Sums of squares for the gap of a 5-state chain with a matrix-product ground state

On an infinite chain with the states |0⟩, |1⟩, |2⟩, |3⟩, |4⟩, Ω has amplitudes ⋯A(s₁)A(s₂)⋯, where
A(0) = [[0,1,0], [0,0,−1], [1,0,0]]
A(1) = [[1,0,0], [0,1,0], [0,0,1]]
A(2) = [[0,0,1], [1,0,0], [0,1,0]]
A(3) = [[1,0,0], [0,1,0], [0,0,−1]]
A(4) = [[1,0,0], [0,−1,0], [0,0,−1]]
In H = Σhᵢ, each h projects 2 adjacent sites on the kernel of their density matrix in Ω. Bound the bulk gap Δ.

All bounds are rounded outwards (lower ones down, upper ones up). The percentage width comes from the printed bounds.

The entries of A(s₁)A(s₂) give the 2-site states that occur in Ω:
(1,1): |02⟩ + |11⟩ + |13⟩ + |14⟩ + |20⟩ + |31⟩ + |33⟩ + |34⟩ + |41⟩ + |43⟩ + |44⟩
(1,2): |01⟩ + |03⟩ − |04⟩ + |10⟩ + |22⟩ + |30⟩ + |40⟩
(1,3): −|00⟩ + |12⟩ + |21⟩ − |23⟩ − |24⟩ + |32⟩ + |42⟩
(2,1): −|00⟩ + |12⟩ + |21⟩ + |23⟩ + |24⟩ + |32⟩ − |42⟩
(2,2): −|02⟩ + |11⟩ + |13⟩ − |14⟩ + |20⟩ + |31⟩ + |33⟩ − |34⟩ − |41⟩ − |43⟩ + |44⟩
(2,3): −|01⟩ + |03⟩ + |04⟩ − |10⟩ + |22⟩ − |30⟩ + |40⟩
(3,1): |01⟩ + |03⟩ + |04⟩ + |10⟩ + |22⟩ − |30⟩ − |40⟩
(3,2): |00⟩ + |12⟩ + |21⟩ + |23⟩ − |24⟩ − |32⟩ − |42⟩
(3,3): |02⟩ + |11⟩ − |13⟩ − |14⟩ − |20⟩ − |31⟩ + |33⟩ + |34⟩ − |41⟩ + |43⟩ + |44⟩
They span 9 of 25 dimensions. Products of length 2 span all 3×3 matrices and 3 sites have exactly 9 zero-energy states. So on any longer stretch those differ only by their end indices, and Ω is the infinite chain's only one. The range of h, split into the parts P that it does not mix, is the orthogonal complement, spanned by these orthogonal vectors (squared norms in brackets):
P₁: φ₁ = |00⟩ + |32⟩ (2); φ₂ = |12⟩ − |21⟩ (2); φ₃ = |23⟩ + |42⟩ (2); φ₄ = |00⟩ + |12⟩ + |21⟩ − |23⟩ + 2|24⟩ − |32⟩ + |42⟩ (10)
P₂: φ₅ = |01⟩ − |10⟩ (2); φ₆ = |03⟩ − |22⟩ (2); φ₇ = |04⟩ + |30⟩ (2); φ₈ = |01⟩ − |03⟩ + |04⟩ + |10⟩ − |22⟩ − |30⟩ + 2|40⟩ (10)
P₃: φ₉ = |02⟩ − |34⟩ (2); φ₁₀ = |11⟩ − |33⟩ (2); φ₁₁ = |13⟩ − |20⟩ (2); φ₁₂ = |14⟩ − |41⟩ (2); φ₁₃ = |02⟩ + |34⟩ − 2|43⟩ (6); φ₁₄ = |11⟩ + |33⟩ − 2|44⟩ (6); φ₁₅ = |13⟩ + |20⟩ − 2|31⟩ (6); φ₁₆ = 2|02⟩ − 2|11⟩ + 2|13⟩ − 3|14⟩ + 2|20⟩ + 2|31⟩ − 2|33⟩ + 2|34⟩ − 3|41⟩ + 2|43⟩ − 2|44⟩ (54)

The transfer map E(X) = ΣA(s)XA(s)ᵀ is [[3,1,1], [1,3,1], [1,1,3]] on X₁₁,X₂₂,X₃₃ and [[1,−1,1], [1,1,−1], [1,1,−1]] on X₁₂,X₂₃,X₃₁ (likewise transposed). From x⁴(x − 1)²(x − 2)²(x − 5) = 0 its top eigenvalue is λ = 5, with left eigenvector L = diag(1, 1, 1) and right R = diag(1, 1, 1). The next in modulus is 2, so the correlation length is 1.09.

Upper bound. Superpose, with phases zˣ = e^(ikx), the states in which site x has B in place of A, where B(0) = 3e₃₁, B(1) = 4e₃₃, B(2) = 3e₃₂, B(3) = −e₁₁ + e₂₂ − 3e₃₃, B(4) = −4e₃₃ in matrix units eᵢⱼ. A term of H feels only the copies with B under it, and each φ with N ≠ 0 contributes:
φ | N = ⟨φ|BA + zAB⟩ | tr(N†LNR)/‖φ‖²
φ₁ | −e₁₃ + (1−3z)e₂₁ − 3ze₃₂ | 10 − 3 cos k
φ₂ | −4ze₁₃ + (1+3z)e₃₂ | 13 + 3 cos k
φ₃ | −3ze₁₃ − ze₂₁ + (−1−2z)e₃₂ | 15/2 + 2 cos k
φ₄ | (1−z)e₁₃ + (−1−2z)e₂₁ + 2ze₃₂ | 11/10 + (1/5) cos k
φ₅ | −4ze₂₃ + (−1−3z)e₃₁ | 13 + 3 cos k
φ₆ | −2ze₁₂ + 3ze₂₃ − ze₃₁ | 7
φ₇ | −e₁₂ + (−1+4z)e₂₃ − 3ze₃₁ | 27/2 − 4 cos k
φ₈ | (1−4z)e₁₂ + (1−3z)e₂₃ + (−1+z)e₃₁ | 29/10 − (8/5) cos k
φ₉ | e₁₁ + (1−3z)e₂₂ − 4ze₃₃ | 27/2 − 3 cos k
φ₁₀ | (1+z)e₁₁ + (−1−z)e₂₂ + (1+z)e₃₃ | 3 + 3 cos k
φ₁₁ | −4ze₁₁ + ze₂₂ + (−1−3z)e₃₃ | 27/2 + 3 cos k
φ₁₃ | (−1+2z)e₁₁ + (−1−z)e₂₂ + (−2−2z)e₃₃ | 5/2 + cos k
φ₁₄ | (−1−z)e₁₁ + (1+z)e₂₂ + (−1−z)e₃₃ | 1 + cos k
φ₁₅ | (2+2z)e₁₁ + (−2+z)e₂₂ + (−1+5z)e₃₃ | 13/2 − cos k
φ₁₆ | (−2+4z)e₁₁ + (−2−8z)e₂₂ + (2+2z)e₃₃ | 16/9 + (4/9) cos k
The sum 988/9 + (182/45) cos k, over λ²tr(LR) = 75, is the energy per site: 5122/3375 at k = 0. Less their component 17/15 along Ω, copies 0,1,2,3 sites apart overlap by 626/225, 278/225, 556/1125, 0.198, and the Fourier sum of all overlaps is the squared norm per site, 4658/675. So Δ ≤ 0.220. The single mode Σₓe^(ikx)(Oₓ − ⟨O⟩)Ω with O = |4⟩⟨3| and k = 0 gives 0.706. Optimizing B on 1, 2, 3 sites (36, 180, 900 parameters, 6 s) gives Δ ≤ 0.203, 0.161, 0.157 at k = 0.

Lower bounds. Let εₘ be the least nonzero level of m consecutive terms with open ends. Terms more than 1 apart commute, so their products are ≥ 0, and ‖h‖ ≤ 1. Squaring the block and adding its translates, as Knabe did, then gives Δ ≥ (mεₘ − 1)/(m − 1), which no length below makes positive. More flexibly, a semidefinite program makes Σᵢⱼhᵢhⱼ/(m − |i − j|) − γΣhᵢ/m + Y⊗1 − 1⊗Y ≥ 0 on the block, where Y acts on the excited states of m − 1 terms, within each class of strings that they connect. Over all translates Y cancels and only distant products are missing, so H² ≥ γH and Δ ≥ γ.
m | largest matrix | εₘ ≥ | unknowns in Y | γ | seconds
2 | 47 | 0.1036 | 56 | fails (≈ −0.60) | 0.04
3 | 219 | 0.1245 | 2322 | 0.0966 | 5

What mattered at m = 3. Each version of that inequality is limited by a worst block state (uncertified), whose products at distance 0, 1, … add up to about the best γ, in units of its energy. With Y = 0 it has 22, 56, 22% of its energy on successive terms (averaged over degenerate states), whereas Y forces equal shares.
version | % of its energy in the leading parts of h | products by distance | γ
Y = 0 | P₃: 53.0, P₁: 23.5, P₂: 23.5 | 1.000, −1.321, 0.122 | none
no products beyond distance 1 | P₃: 64, P₁: 18, P₂: 18 | 1.000, −1.319 | none
full | P₃: 50, P₁: 25, P₂: 25 | 1.0000, −1.0383, 0.1349 | 0.0966
The best trial state puts 27, 27, 47% (100% in all before rounding) of its energy in P₁, P₂, P₃.

So 0.0966 ≤ Δ ≤ 0.157, a width of 38% of the upper bound. A ring of 6 sites has gap 0.153 (uncertified).